Temple and Lehmann bounds for a spiked oscillator in the p wave

In the continuum in three dimensions, H = −∇² + V(r) (ħ = 1, mass ½), with V(r) = r² + 100/√r. Bound the lowest level E with ℓ = 1, using N-term polynomials in r times r² e^(−0.7r) or in r² times r² e^(−0.09r²) as reduced radial functions. Errors are relative to the kinetic energy.

Bounds are rounded outwards (lower ones down, upper ones up), and Temple's parameter ρ is rounded down. Errors and the gap come from the printed numbers.

Temple's bound, E ≥ ⟨H⟩ − σ²/(ρ − ⟨H⟩) with σ² = ⟨H²⟩ − ⟨H⟩², follows from (H − E)(H − ρ) ≥ 0. It needs a ρ above ⟨H⟩ and no higher than the rest of this sector's spectrum. A validated node count allows ρ = 70.61. For reference, node counting gives 67.4138 < E < 67.4139, with a kinetic energy near 0.962. The tables give the N-term Ritz upper bound, that state's variance and Temple bound, and Lehmann's lower bound. Brackets give errors from the middle of the node count's interval.

For u = r² e^(−0.7r), Hu/u = 2.8/r + 100/√r − 0.49 + r². ⟨1/r⟩ = 7/20 = 0.35, ⟨1/√r⟩ = 7√35 √π/128 ≈ 0.57345194 and ⟨r²⟩ = 750/49 ≈ 15.306122, so ⟨H⟩ ≈ 73.14132. The square is 7.84/r² + 560/r^(3/2) + 9997.256/r − 98/√r + 0.2401 + 5.6r + 200r^(3/2) − 0.98r² + r⁴, so ⟨H²⟩ ≈ 1.3 + 128.5 + 3499.0 − 56.2 + 0.2 + 20.0 + 1448.3 − 15.0 + 437.3 ≈ 5463.4 and σ² ≈ 113.7. As ⟨H⟩ isn't below ρ, there is no lower bound yet.
With u normalized and ru added, the matrices of 1, H and H² are S ≈ [[1, 3.57143], [3.57143, 15.3061]], H ≈ [[73.1413, 261.904], [261.904, 1164.95]] and G ≈ [[5463.39, 19682.7], [19682.7, 92290.1]]. From the unrounded entries, Ritz's equation is λ² − 162.175λ + 6511.84 ≈ 0.
N | Ritz | its σ² | its Temple bound | Lehmann
1 | 73.15 (596%) | 114 | none | none
2 | 73.13 (594%) | 112 | none | none
3 | 70.4916 (320%) | 92.90 | −715 (81300%) | −687 (78400%)
4 | 69.163 (182%) | 49.2 | 35.1 (3360%) | 47.4 (2080%)
6 | 68.85 (149%) | 57.5 | 36.1 (3260%) | 54.4 (1350%)
8 | 68.034 (64%) | 27.7 | 57.2 (1060%) | 64.62 (290%)
At N = 8 (0.1 s), the Ritz state's innermost 1% of probability carries 27% of σ², and its outermost 1% carries 64%.

For u = r² e^(−0.09r²), Hu/u = 100/√r + 0.9 + 0.9676r². ⟨1/√r⟩ ≈ 0.5551534 and ⟨r²⟩ = 125/9 ≈ 13.88889, so ⟨H⟩ ≈ 69.85423. The square is 10000/r + 180/√r + 0.81 + 193.52r^(3/2) + 1.74168r² + 0.93624976r⁴, so ⟨H²⟩ ≈ 3191.538 + 99.928 + 0.810 + 1342.916 + 24.190 + 252.845 ≈ 4912.227 and σ² ≈ 32.61. Temple subtracts 32.61/0.7558 ≈ 43.15.
Adding r²u gives S ≈ [[1, 13.8889], [13.8889, 270.062]], H ≈ [[69.8542, 967.754], [967.754, 19360.9]] and G ≈ [[4912.23, 67758.7], [67758.7, 1399690]]. From the unrounded entries, Ritz's equation is λ² − 147.01592λ + 5389.9932 ≈ 0. Lehmann's bound, the best Temple bound in the span, is the root below ρ of det(G − ρH − λ(H − ρS)), here λ² − 117.008λ + 2546.25 ≈ 0.
N | Ritz | its σ² | its Temple bound | Lehmann
1 | 69.8543 (254%) | 32.61 | 26.7 (4230%) | 26.7 (4230%)
2 | 69.8437 (253%) | 31.67 | 28.5 (4050%) | 28.8 (4010%)
3 | 68.635 (127%) | 16.52 | 60.27 (743%) | 62.10 (552%)
4 | 67.881 (49%) | 8.16 | 64.89 (262%) | 66.16 (130%)
6 | 67.684 (28%) | 4.60 | 66.11 (136%) | 66.756 (68%)
8 | 67.5641 (16%) | 3.973 | 66.25 (121%) | 67.048 (38%)
At N = 8 (0.1 s), the Ritz state's innermost 1% of probability carries 16% of σ², and its outermost 1% carries 71%.

With ρ = 70.61, the tables give at best 67.048 ≤ E ≤ 67.5641, a gap of 54%.